A sum of squares for an Anderson impurity model on the complete bipartite graph of 2 + 3 sites

The operator cᵢσ removes an electron of spin σ, with nᵢσ = c†ᵢσcᵢσ and nᵢ = nᵢ↑ + nᵢ↓. Summing over both spins, over all sites and over the bonds 1–3, 1–4, 1–5, 2–3, 2–4, 2–5, H = −Σ t(c†ᵢσcⱼσ + h.c.) + Σ U nᵢ↑nᵢ↓ + Σ ε nᵢ. There are N particles. Enclose the lowest eigenvalue E₀ for
  (a) t = 1; U = 8 on site 1 and 0 elsewhere; ε = −2 on site 1 and 0 elsewhere; N = 6
  (b) t = 1; U = 6 on site 1 and 0 elsewhere; ε = −5 on site 1 and 0 elsewhere; N = 2

Bounds are rounded outwards (lower ones down, upper ones up). Unless stated otherwise, percentages come from the rounded numbers as printed.

(a) The aim is to write the energy as a constant plus squares A†A, whose means cannot be negative. H is unchanged by complex conjugation, ↑ ↔ ↓ and the site permutations (3 4 5) and (3 4). Average the ground state over the group that these generate, and write ≃ between operators that then have equal means. Then H ≃ −4n₁↑ − 12c†₁↑c₃↑ − 12c†₂↑c₃↑ + 8n₁↑n₁↓. Take
  A₁ = 5c₁↑ + 6c₂↑ − 5c₃↑ − 5c₄↑ − 5c₅↑
    A₁†A₁ = 25n₁↑ + 36n₂↑ + 25n₃↑ + 25n₄↑ + 25n₅↑ + (30c†₁↑c₂↑ − 25c†₁↑c₃↑ − 25c†₁↑c₄↑ − 25c†₁↑c₅↑ − 30c†₂↑c₃↑ − 30c†₂↑c₄↑ − 30c†₂↑c₅↑ + 25c†₃↑c₄↑ + 25c†₃↑c₅↑ + 25c†₄↑c₅↑ + h.c.) ≃ 25n₁↑ + 36n₂↑ + 75n₃↑ + 60c†₁↑c₂↑ − 150c†₁↑c₃↑ − 180c†₂↑c₃↑ + 150c†₃↑c₄↑
  A₂ = 7c†₁↑ + 6c†₂↑ + 5c†₃↑ + 5c†₄↑ + 5c†₅↑ − 2n₁↓c†₁↑
    A₂†A₂ = 160 − 49n₁↑ − 24n₁↓ − 36n₂↑ − 25n₃↑ − 25n₄↑ − 25n₅↑ + 24n₁↑n₁↓ − (42c†₁↑c₂↑ + 35c†₁↑c₃↑ + 35c†₁↑c₄↑ + 35c†₁↑c₅↑ + 30c†₂↑c₃↑ + 30c†₂↑c₄↑ + 30c†₂↑c₅↑ + 25c†₃↑c₄↑ + 25c†₃↑c₅↑ + 25c†₄↑c₅↑ − 12n₁↓c†₁↑c₂↑ − 10n₁↓c†₁↑c₃↑ − 10n₁↓c†₁↑c₄↑ − 10n₁↓c†₁↑c₅↑ + h.c.) ≃ 160 − 73n₁↑ − 36n₂↑ − 75n₃↑ − 84c†₁↑c₂↑ − 210c†₁↑c₃↑ − 180c†₂↑c₃↑ − 150c†₃↑c₄↑ + 24n₁↑n₁↓ + 24n₁↑c†₁↓c₂↓ + 60n₁↑c†₁↓c₃↓
  A₃ = 3c†₁↑ − c†₂↑ − 3n₁↓c†₁↑
    A₃†A₃ = 10 − 9n₁↑ − 9n₁↓ − n₂↑ + 9n₁↑n₁↓ + (3c†₁↑c₂↑ − 3n₁↓c†₁↑c₂↑ + h.c.) ≃ 10 − 18n₁↑ − n₂↑ + 6c†₁↑c₂↑ + 9n₁↑n₁↓ − 6n₁↑c†₁↓c₂↓
  A₄ = c†₁↓c₃↓ − 6n₁↑n₁↓
    A₄†A₄ = n₃↓ + 36n₁↑n₁↓ − n₁↓n₃↓ − (6n₁↑c†₁↓c₃↓ + h.c.) ≃ n₃↑ + 36n₁↑n₁↓ − n₁↑n₃↑ − 12n₁↑c†₁↓c₃↓
Let W = A₁†A₁ + A₂†A₂ + 4A₃†A₃ + 5A₄†A₄, and compare it with the energy term by term:
operator | coefficient in W | in 30H
c†₁↑c₃↑ | −150 − 210 = −360 | −360
c†₂↑c₃↑ | −180 − 180 = −360 | −360
n₁↑n₁↓ | 24 + 4·9 + 5·36 = 240 | 240
n₁↑ | 25 − 73 + 4·(−18) = −120 | −120
c†₁↑c₂↑ | 60 − 84 + 4·6 = 0 | 0
n₂↑ | 36 − 36 + 4·(−1) = −4 | 0
n₃↑ | 75 − 75 + 5 = 5 | 0
c†₃↑c₄↑ | 150 − 150 = 0 | 0
n₁↑c†₁↓c₂↓ | 24 + 4·(−6) = 0 | 0
n₁↑c†₁↓c₃↓ | 60 + 5·(−12) = 0 | 0
n₁↑n₃↑ | 5·(−1) = −5 | 0
1 | 160 + 4·10 = 200 | 0
So 30H ≃ W − 200 + 4n₂↑ − 5n₃↑ + 5n₁↑n₃↑. As ⟨W⟩ ≥ 0 and products of n's have means in [0, 1] and the other terms in [−½, ½], E₀ ≥ (−200 − 5)/30 = −41/6 ≥ −6.8334.

For an upper bound, take the product (unnormalized; a ket lists its sites' occupations 0, ↑, ↓ or 2, and its own creation operators stand in the order of those sites, ↑ before ↓):
  |20⟩ + 3|↑↓⟩ − 3|↓↑⟩ + 2|02⟩ on sites 1 and 5, with ⟨c†₁↑c₅↑⟩ = ⟨c†₁↓c₅↓⟩ = 9/23, ⟨n₁↑n₁↓⟩ = 1/23, ⟨n₁↑⟩ = ⟨n₁↓⟩ = 10/23
  2|220⟩ − 2|2↑↓⟩ + 2|2↓↑⟩ + 2|202⟩ + 3|↑2↓⟩ + 3|↑↓2⟩ − 3|↓2↑⟩ − 3|↓↑2⟩ + 4|022⟩ on sites 2, 3 and 4, with ⟨c†₂↑c₃↑⟩ = ⟨c†₂↓c₃↓⟩ = ⟨c†₂↑c₄↑⟩ = ⟨c†₂↓c₄↓⟩ = 6/17
The blocks are created one after another. Between two of them, hopping has mean 0, and densities are independent. This gives −4·(9/23) − 8·(6/17) = −1716/391 from the hopping, 8·(1/23) = 8/23 from the interaction and −4·(10/23) = −40/23 from the site terms. So ⟨H⟩ = −2260/391 ≤ −5.7800.

Hence −6.8334 ≤ E₀ ≤ −5.7800, a gap of 24% of the energy that the trial state gains by hopping (4.389). Numerically (uncertified) E₀ ≈ −6.1304, so the lower bound has 67% of the slack. Of the unrounded lower bound's slack in the ground state, in shares rounded to add up, the squares in turn hold 11%, 23%, 19%, 22%, and the leftover terms 25%, on average over the degenerate ground states.

(b) Average as before. Then H ≃ −10n₁↑ − 12c†₁↑c₃↑ − 12c†₂↑c₃↑ + 6n₁↑n₁↓. Take
  A₁ = n₁↓ − 4c†₁↓c₃↓ + 2n₁↑n₁↓
    A₁†A₁ = n₁↓ + 16n₃↓ + 8n₁↑n₁↓ − 16n₁↓n₃↓ − (4c†₁↓c₃↓ + 8n₁↑c†₁↓c₃↓ + h.c.) ≃ n₁↑ + 16n₃↑ − 8c†₁↑c₃↑ + 8n₁↑n₁↓ − 16n₁↑n₃↑ − 16n₁↑c†₁↓c₃↓
  A₂ = 5n₂↑ − 7n₄↑ − 6c†₂↑c₄↑ + 6c†₄↑c₂↑ (a G condition, as squares of one-body operators are called)
    A₂†A₂ = 61n₂↑ + 85n₄↑ − 142n₂↑n₄↑ − (72c†₂↑c₄↑ + h.c.) ≃ 61n₂↑ + 85n₃↑ − 144c†₂↑c₃↑ − 142n₂↑n₃↑
  A₃ = 8c†₁↑c†₁↓ − 3c†₁↓c†₃↑ − 3c†₁↓c†₄↑ − 2c†₁↓c†₅↑ (a Q condition, as squares of pairs c†c† are called)
    A₃†A₃ = 86 − 64n₁↑ − 86n₁↓ − 9n₃↑ − 9n₄↑ − 4n₅↑ + 64n₁↑n₁↓ + 9n₁↓n₃↑ + 9n₁↓n₄↑ + 4n₁↓n₅↑ − (24c†₁↑c₃↑ + 24c†₁↑c₄↑ + 16c†₁↑c₅↑ + 9c†₃↑c₄↑ + 6c†₃↑c₅↑ + 6c†₄↑c₅↑ − 24n₁↓c†₁↑c₃↑ − 24n₁↓c†₁↑c₄↑ − 16n₁↓c†₁↑c₅↑ − 9n₁↓c†₃↑c₄↑ − 6n₁↓c†₃↑c₅↑ − 6n₁↓c†₄↑c₅↑ + h.c.) ≃ 86 − 150n₁↑ − 22n₃↑ − 128c†₁↑c₃↑ − 42c†₃↑c₄↑ + 64n₁↑n₁↓ + 22n₁↑n₃↓ + 128n₁↑c†₁↓c₃↓ + 42n₁↑c†₃↓c₄↓
  A₄ = 4c†₁↑c₁↓ − 3c†₁↑c₃↓ − 3c†₁↑c₄↓ − 2c†₁↑c₅↓ (a G condition)
    A₄†A₄ = 16n₁↓ + 9n₃↓ + 9n₄↓ + 4n₅↓ − 16n₁↑n₁↓ − 9n₁↑n₃↓ − 9n₁↑n₄↓ − 4n₁↑n₅↓ − (12c†₁↓c₃↓ + 12c†₁↓c₄↓ + 8c†₁↓c₅↓ − 9c†₃↓c₄↓ − 6c†₃↓c₅↓ − 6c†₄↓c₅↓ − 12n₁↑c†₁↓c₃↓ − 12n₁↑c†₁↓c₄↓ − 8n₁↑c†₁↓c₅↓ + 9n₁↑c†₃↓c₄↓ + 6n₁↑c†₃↓c₅↓ + 6n₁↑c†₄↓c₅↓ + h.c.) ≃ 16n₁↑ + 22n₃↑ − 64c†₁↑c₃↑ + 42c†₃↑c₄↑ − 16n₁↑n₁↓ − 22n₁↑n₃↓ + 64n₁↑c†₁↓c₃↓ − 42n₁↑c†₃↓c₄↓
  (Σn − 2) ≃ −2 + 2n₁↑ + 2n₂↑ + 6n₃↑, whose mean is 0
Let W = 12A₁†A₁ + 2A₂†A₂ + A₃†A₃ + A₄†A₄ − 61(Σn − 2):
operator | in W | in 24H
c†₁↑c₃↑ | 12·(−8) − 128 − 64 = −288 | −288
c†₂↑c₃↑ | 2·(−144) = −288 | −288
n₁↑n₁↓ | 12·8 + 64 − 16 = 144 | 144
n₁↑ | 12 − 150 + 16 − 61·2 = −244 | −240
n₃↑ | 12·16 + 2·85 − 22 + 22 − 61·6 = −4 | 0
n₁↑n₃↑ | 12·(−16) = −192 | 0
n₁↑c†₁↓c₃↓ | 12·(−16) + 128 + 64 = 0 | 0
n₂↑ | 2·61 − 61·2 = 0 | 0
n₂↑n₃↑ | 2·(−142) = −284 | 0
n₁↑n₃↓ | 22 − 22 = 0 | 0
c†₃↑c₄↑ | −42 + 42 = 0 | 0
n₁↑c†₃↓c₄↓ | 42 − 42 = 0 | 0
1 | 86 − 61·(−2) = 208 | 0
So 24H ≃ W − 208 + 4n₁↑ + 4n₃↑ + 192n₁↑n₃↑ + 284n₂↑n₃↑. Thus E₀ ≥ −26/3 ≥ −8.6667.

For an upper bound, fill the orbital (2, 1, 1, 1, 1) with both spins. Then γᵢⱼ = ⟨c†ᵢcⱼ⟩ for one spin is the sum of vᵢvⱼ/|v|² over the orbitals v, so γ₁₁ = 1/2, γ₂₂ = γ₃₃ = γ₄₄ = γ₅₅ = γ₂₃ = γ₂₄ = γ₂₅ = 1/8, γ₁₃ = γ₁₄ = γ₁₅ = 1/4. By Wick's theorem, ⟨nᵢnⱼ⟩ = γᵢᵢγⱼⱼ − γᵢⱼ², without the last term for opposite spins, so ⟨n₁↑n₁↓⟩ = 1/4. This gives −12·(1/4) − 12·(1/8) = −9/2 from the hopping, 6·(1/4) = 3/2 from the interaction and −10·(1/2) = −5 from the site terms. So ⟨H⟩ = −8.

Hence −8.6667 ≤ E₀ ≤ −8, a gap of 15% of the energy that the trial state gains by hopping (4.5). Numerically E₀ ≈ −8.3891, so the upper bound has 58% of the slack. The squares hold 2%, 7%, 35%, 17%, and the leftover terms 39%.